56 particles with the Yukawa repulsion exp(−2r)/r in a periodic 2D cell

56 identical classical particles lie in a periodic cell of area 56, which is a 60° rhombus. They and their images interact by v(r) = exp(−2r)/r. Enclose e₀, the least value of the energy per particle e.

Bounds, including those on the frustration, are rounded outwards (lower ones down, upper ones up). Gaps come from the printed bounds.

The edges are 8.041, 8.041, and the wave exp(2πik·x) with indices (n₁ n₂) has k² = q/48.497, where q = n₁² + n₂² − n₁n₂. Take Ewald's split v = s + w with s = ∫ exp(−τr²) exp(−1/τ) dτ/√(πτ) over τ > π, and let a hat denote the Fourier transform. Then e = b + ½ Σ s(r) + ½ Σ m ŵ(k). The first sum is over a particle's partners and images, averaged over particles, and the second over k ≠ 0, with m = |Σ exp(2πik·x)|²/3136. The constant is b = [ŵ(0) − w(0)]/2 = 0.36505. Both sums are nonnegative, so e₀ ≥ 0.3650.

A Bravais lattice fits if its reciprocal basis has integer indices with determinant ±56. The best found are:
basis | q | first three r (partners) | ½ Σ s | ½ Σ m ŵ | e, at most
(7 0) (1 8) | 49, 57 | 1.005 (2), 1.084 (2), 1.149 (2) | 0.016374 | 0.014249 | 0.39568
(4 −4) (5 9) | 48, 61 | 0.995 (2), 1.122 (4), 1.799 (4) | 0.01660 | 0.01443 | 0.39608
(7 7) (6 −2) | 49, 52 | 1.005 (2), 1.035 (2), 1.227 (2) | 0.017412 | 0.015099 | 0.39757
(8 4) (2 8) | 48, 52 | 0.995 (2), 1.035 (2), 1.252 (2) | 0.017945 | 0.015531 | 0.39853
None of 304 numerical descents beats the first.

Following Delsarte and Yudin, move a function g(x) = Σ g_k cos(2πk·x)/56 from the first sum to the second. Both stay nonnegative if g lies below s summed over images and g_k ≥ −ŵ(k), and the bound rises by [g₀ − g(0)]/2. Linear programs find g, and Taylor bounds on boxes prove the inequality. Gaps are relative to the 0.0306 between b and the upper bound. Unused waves have g_k = 0, so their ½ Σ m ŵ is dropped, which is listed for the best trial on the same scale. The relaxed (dual) optimum can give an unused wave an impossible m ≤ −0.002, and the first with k² < 5.5 is named.
q up to | waves | lower bound | gap | dropped | violated | seconds
16 | 60 | 0.3680 | 90% | 47% | m(5 3) = −0.22 | 0.1
31 | 120 | 0.3773 | 60% | 47% | m(6 6) = −0.26 | 0.2
52 | 198 | 0.3798 | 52% | 21% | m(9 7) = −0.011 | 0.2
108 | 384 | 0.39339 | 7.5% | under 0.1% | m(12 7) = −0.15 | 0.3
163 | 594 | 0.39368 | 6.5% | under 0.1% | m(14 13) = −0.025 | 0.8
244 | 888 | 0.39369 | 6.5% | under 0.1% | m(18 11) = −0.016 | 0.6
So 0.39369 ≤ e₀ ≤ 0.39568.

Some waves of the best certificate, with m averaged over those related by symmetry (uncertified; 0 means zero within the solvers' tolerance):
indices | number | q | k | ŵ | ŵ + g_k | m, relaxed | m, trial
(1 1) | 6 | 1 | 0.144 | 1.09 | 1.12 | 0 | 0
(2 1) | 6 | 3 | 0.249 | 0.771 | 0.791 | 0 | 0
(2 2) | 6 | 4 | 0.287 | 0.659 | 0.676 | 0 | 0
(6 5) | 12 | 31 | 0.800 | 0.0360 | 0.0203 | 0 | 0
(6 6) | 6 | 36 | 0.862 | 0.0232 | 0.00896 | 0 | 0
(7 4) | 12 | 37 | 0.873 | 0.0213 | 0.00818 | 0 | 0
(7 5) | 12 | 39 | 0.897 | 0.0179 | 0.00559 | 0 | 0
(7 6) | 12 | 43 | 0.942 | 0.0128 | 0.0021 | 0 | 0
(8 4) | 6 | 48 | 0.995 | 0.00846 | 0.00035 | 0 | 0
(7 7) | 6 | 49 | 1.005 | 0.00780 | 6.8×10⁻⁵ | 0 | 0.33
(8 5) | 12 | 49 | 1.005 | 0.00780 | 0.00028 | 0 | 0
(8 6) | 12 | 52 | 1.035 | 0.00611 | 0 | 0.096 | 0
(8 7) | 12 | 57 | 1.084 | 0.00409 | 0 | 0.39 | 0.17
(9 5) | 12 | 61 | 1.122 | 0.00298 | 0 | 0.015 | 0
(9 6) | 12 | 63 | 1.140 | 0.00255 | 0.00026 | 0 | 0
(8 8) | 6 | 64 | 1.149 | 0.00236 | 0.00059 | 0 | 0.33
(9 7) | 12 | 67 | 1.175 | 0.00186 | 0.00066 | 0 | 0
(9 8) | 12 | 73 | 1.227 | 0.00117 | 0.0013 | 0 | 0
(10 5) | 6 | 75 | 1.244 | 0.00101 | 0.00084 | 0 | 0
(10 6) | 12 | 76 | 1.252 | 0.000933 | 0.0010 | 0 | 0
Over all waves, and from unrounded values, the trial's ½ Σ (ŵ + g_k) m is 35% of the gap, with 30% from (8 8), and its pairs' s − g is the rest.

The infinite triangular crystal has e = 0.393543. This cell provably frustrates it, by between 0.00014 and 0.0022 per particle.